Free energy of a spin-1/2 Heisenberg cluster on a 2×6 patch of the triangular lattice

Quantum spins a, b, c, d, e, f, g, h, i, j, k, l of size 1/2 have H = ΣJ S·S′ = a·b + a·g + a·h + b·c + b·h + b·i + c·d + c·i + c·j + d·e + d·j + d·k + e·f + e·k + e·l + f·l + g·h + h·i + i·j + j·k + k·l. With ħ and Boltzmann's constant 1, bound F = −T ln Z at T = 1.

Bounds are rounded outwards (lower ones down, upper ones up), and the gaps between them come from the printed numbers.

There are 2¹² = 4096 states. With X = S(S + 1) = 3/4, the means mₙ of Hⁿ over them are m₁ = 0, m₂ = ΣJ²XX′/3 = (21×(3/4)²)/3 = 63/16 and, with ten triangles, m₃ = (2/3)ΣΠ(JX) − ΣJ³XX′/6 = (2/3)(10×27/64) − (189/16)/6 = 27/32. Exact integer traces give the next ones as 10365/256, 6315/256, 2490123/4096, 5280177/8192.

Adding angular momenta, b·(a + c + h + i) ≥ −3/2, (a·g + a·h + g·h) ≥ −3/4, (c·d + c·j + d·j) ≥ −3/4, i·(c + h + j) ≥ −5/4, (d·e + d·k + e·k) ≥ −3/4, (e·f + e·l + f·l) ≥ −3/4 and k·(j + l) ≥ −1, so H ≥ −27/4. Parallel spins give the ceiling 21/4.

Z/4096 is the mean over the spectrum of φ(x) = exp(−x), whose derivatives alternate in sign. A Gauss, Radau or Lobatto rule replaces the spectrum by a few weighted nodes with the same first K moments. It fixes none, one or both of those two ends as nodes, and the others are the roots of an orthogonal polynomial. By Hermite's remainder it overestimates Z if it has a node at −27/4, and otherwise underestimates it.
K = 2: Radau gives (7/88) φ(−27/4) + (81/88) φ(7/12) ≈ 67.94 + 0.51, so F ≥ −12.544.
   Radau gives (7/8) φ(−3/4) + (1/8) φ(21/4) ≈ 1.852 + 0.001, so F ≤ −8.934.
K = 3: Lobatto gives (35/976) φ(−27/4) + 0.8820 φ(−3/14) + (67/816) φ(21/4) ≈ 30.63 + 1.09 + 0.0004, so F ≥ −11.775.
   Gauss, from the roots of 112x² − 24x − 441, gives 0.5270 φ((3 − 6√86)/28) + 0.4730 φ((3 + 6√86)/28) ≈ 3.454 + 0.058, so F ≤ −9.573.
K = 4: Radau, from the roots of 3216x² − 3864x − 10811, gives 0.011446 φ(−27/4) + 0.6282 φ(−1.329) + 0.36040 φ(2.530) ≈ 9.78 + 2.37 + 0.03, so F ≥ −10.818.
   Radau, from the roots of 5040x² + 6328x − 14289, gives 0.36529 φ(−2.4248) + 0.5995 φ(1.169) + 0.03520 φ(21/4) ≈ 4.128 + 0.186 + 0.0002, so F ≤ −9.779.
K = 5: Lobatto, from the roots of 345264x² + 123816x − 1045225, gives 0.005241 φ(−27/4) + 0.46415 φ(−1.9284) + 0.5041 φ(1.570) + 0.02650 φ(21/4) ≈ 4.476 + 3.193 + 0.105 + 0.0001, so F ≥ −10.369.
   Gauss, from the roots of x³ − 0.51080x² − 10.173x + 1.1675, gives 0.21655 φ(−3.0045) + 0.6127 φ(0.1143) + 0.1707 φ(3.401) ≈ 4.369 + 0.547 + 0.006, so F ≤ −9.911.
K = 6: Radau, from the roots of x³ − 1.7379x² − 8.6989x + 5.2926, gives 0.0021897 φ(−27/4) + 0.3041 φ(−2.529) + 0.56887 φ(0.5653) + 0.12487 φ(3.702) ≈ 1.870 + 3.814 + 0.323 + 0.003, so F ≥ −10.112.
   Radau, from the roots of x³ + 1.6236x² − 7.4934x − 4.8837, gives 0.13763 φ(−3.4036) + 0.5470 φ(−0.6023) + 0.2992 φ(2.382) + 0.01620 φ(21/4) ≈ 4.139 + 0.999 + 0.028 + 9×10⁻⁵, so F ≤ −9.959.

Twenty traces took 32 s. Gaps are relative to −T ln 4096 − F, which is 1.67 at the last row's midpoint, and some odd K are skipped.
K | F ≥ | F ≤ | gap
6 | −10.112 | −9.959 | 9.2%
7 | −10.027 | −9.979 | 2.9%
8 | −10.000 | −9.986 | 0.84%
9 | −9.9924 | −9.9891 | 0.20%
10 | −9.99053 | −9.98975 | 0.047%
12 | −9.989987 | −9.989951 | 0.0022%
14 | −9.9899622 | −9.9899609 | 7.8×10⁻⁵%
For the lower bound at K = 6, the bond-by-bond floor −63/4 gives −12.787, and the floor −5.63 from a certified diagonalization gives −10.054.

The susceptibility has χT = tr M²e^(−H/T)/Z, with M = ΣSᶻ. The same rules bound that trace, on the spectrum weighted by M², and it is divided by the opposite bound on Z. The mean of M² over all states is ΣX/3 = 3, that of M²H is (2/9)ΣJXX′ = 21/8, and higher powers of H give 14, 4185/128, 44337/256, 1196461/2048. With K = 12:
T | F ≥ | F ≤ | χT ≥ | χT ≤
4 | −33.751 | −33.750 | 2.412 | 2.413
2 | −17.560 | −17.559 | 1.958 | 1.959
1 | −9.990 | −9.989 | 1.356 | 1.357
1/2 | −6.87 | −6.84 | 0.75 | 0.82
1/4 | −6.29 | −5.72 | 0.03 | 7.01